A ring of 20 squares around 1/10 of a flux quantum

A B C D E F
G ○ ○ ○ ○ H
I ○ J K L M
N O P · · ·
Q R S T · ·

A flux f = 1/10 threads the hole ○, and the lettered unit squares are field-free, with Neumann walls. Bound the lowest eigenvalue λ₁ of the continuum magnetic Laplacian.

Bounds, including those on the difference between two levels, are rounded outwards (lower ones down, upper ones up). Gaps and that difference come from the printed bounds.

For an upper bound, let ψ have constant modulus, and let its phase change only across the strips from the hole to the outside: B, C, D, E, G, H, I, K and L of length 1; OR of length 2; JPS of length 3; JKLM of length 4. They cross at right angles in J, K and L, and add like resistors, to Σ1/length = 121/12, so λ₁ ≤ (π/5)²/(20×121/12) ≤ 0.00196.

From below, split ψ into its means on the squares and a remainder, which costs at least π². That gives 1/λ₁ ≤ 1/a + 1/π², where a is the lowest level of the squares' graph Laplacian, with the phase π/5 on NO and QR. Less 0.00128, that matrix has these Gaussian pivots:

square | neighbours | diagonal | pivot
A | B G | 1.99872 | 1.999
B | A C | 1.99872 | 1.498
C | B D | 1.99872 | 1.331
D | C E | 1.99872 | 1.248
E | D F | 1.99872 | 1.197
F | E H | 1.99872 | 1.163
G | A I | 1.99872 | 1.139
H | F M | 1.99872 | 1.121
I | G N | 1.99872 | 1.107
J | K P | 1.99872 | 1.999
K | J L | 1.99872 | 1.498
L | K M | 1.99872 | 1.331
M | H L | 1.99872 | 0.344
N | I O Q | 2.99872 | 2.065
O | N P R | 2.99872 | 2.514
P | J O S | 2.99872 | 1.641
Q | N R | 1.99872 | 1.389
R | O Q S | 2.99872 | 1.375
S | P R T | 2.99872 | 1.001
T | S | 0.99872 | 9.5×10⁻⁵

All 20 are positive, so a > 0.00128 and λ₁ ≥ 0.00127. On Crouzeix–Raviart triangles of diameter h:

h | edges | Liu's bound | linear Ritz | gap/Ritz | time
1 | 138 | 0.00140 | 0.00166 | 16% | 10 ms
1/2 | 516 | 0.00146 | 0.00157 | 7.0% | 30 ms
1/4 | 1992 | 0.001492 | 0.001534 | 2.7% | 60 ms
1/8 | 7824 | 0.001504 | 0.001521 | 1.1% | 0.3 s

Given Liu's bound on a higher level, Lehmann–Goerisch with quartic elements encloses two.

f | graph bound | given | λ₁ | λ₂ | strips' bound
1/16 | 0.000501 | λ₃ ≥ 0.196 | 0.0005914 to 0.0005915 | 0.1203 to 0.1204 | 3π²/38720 ≤ 0.000765
1/10 | 0.00127 | λ₃ ≥ 0.202 | 0.001512 to 0.001513 | 0.1150 to 0.1151 | 3π²/15125 ≤ 0.00196
1/8 | 0.00199 | λ₃ ≥ 0.207 | 0.002359 to 0.002360 | 0.1108 to 0.1109 | 3π²/9680 ≤ 0.00306
1/4 | 0.00791 | λ₃ ≥ 0.238 | 0.009313 to 0.009315 | 0.08656 to 0.08658 | 3π²/2420 ≤ 0.0123
3/8 | 0.0171 | λ₃ ≥ 0.267 | 0.02015 to 0.02016 | 0.06369 to 0.06370 | 27π²/9680 ≤ 0.0276
7/16 | 0.0222 | λ₃ ≥ 0.277 | 0.02594 to 0.02596 | 0.05477 to 0.05478 | 147π²/38720 ≤ 0.0375
1/2 | 0.0250 | λ₃ ≥ 0.28 | 0.02896 to 0.02897 | 0.05070 to 0.05071 | 3π²/605 ≤ 0.0490

At f = 1/2 they avoid crossing by 0.0217 to 0.0218, and the lower quartic state has these probabilities, in percent and uncertified:

3.1 1.8 0.6 0.1 0.2 0.7
4.5   ○   ○   ○   ○ 1.6
6.4   ○ 7.4 5.9 4.1 2.8
8.0 8.4 8.4   ·   ·   ·
8.7 8.8 9.1 9.4   ·   ·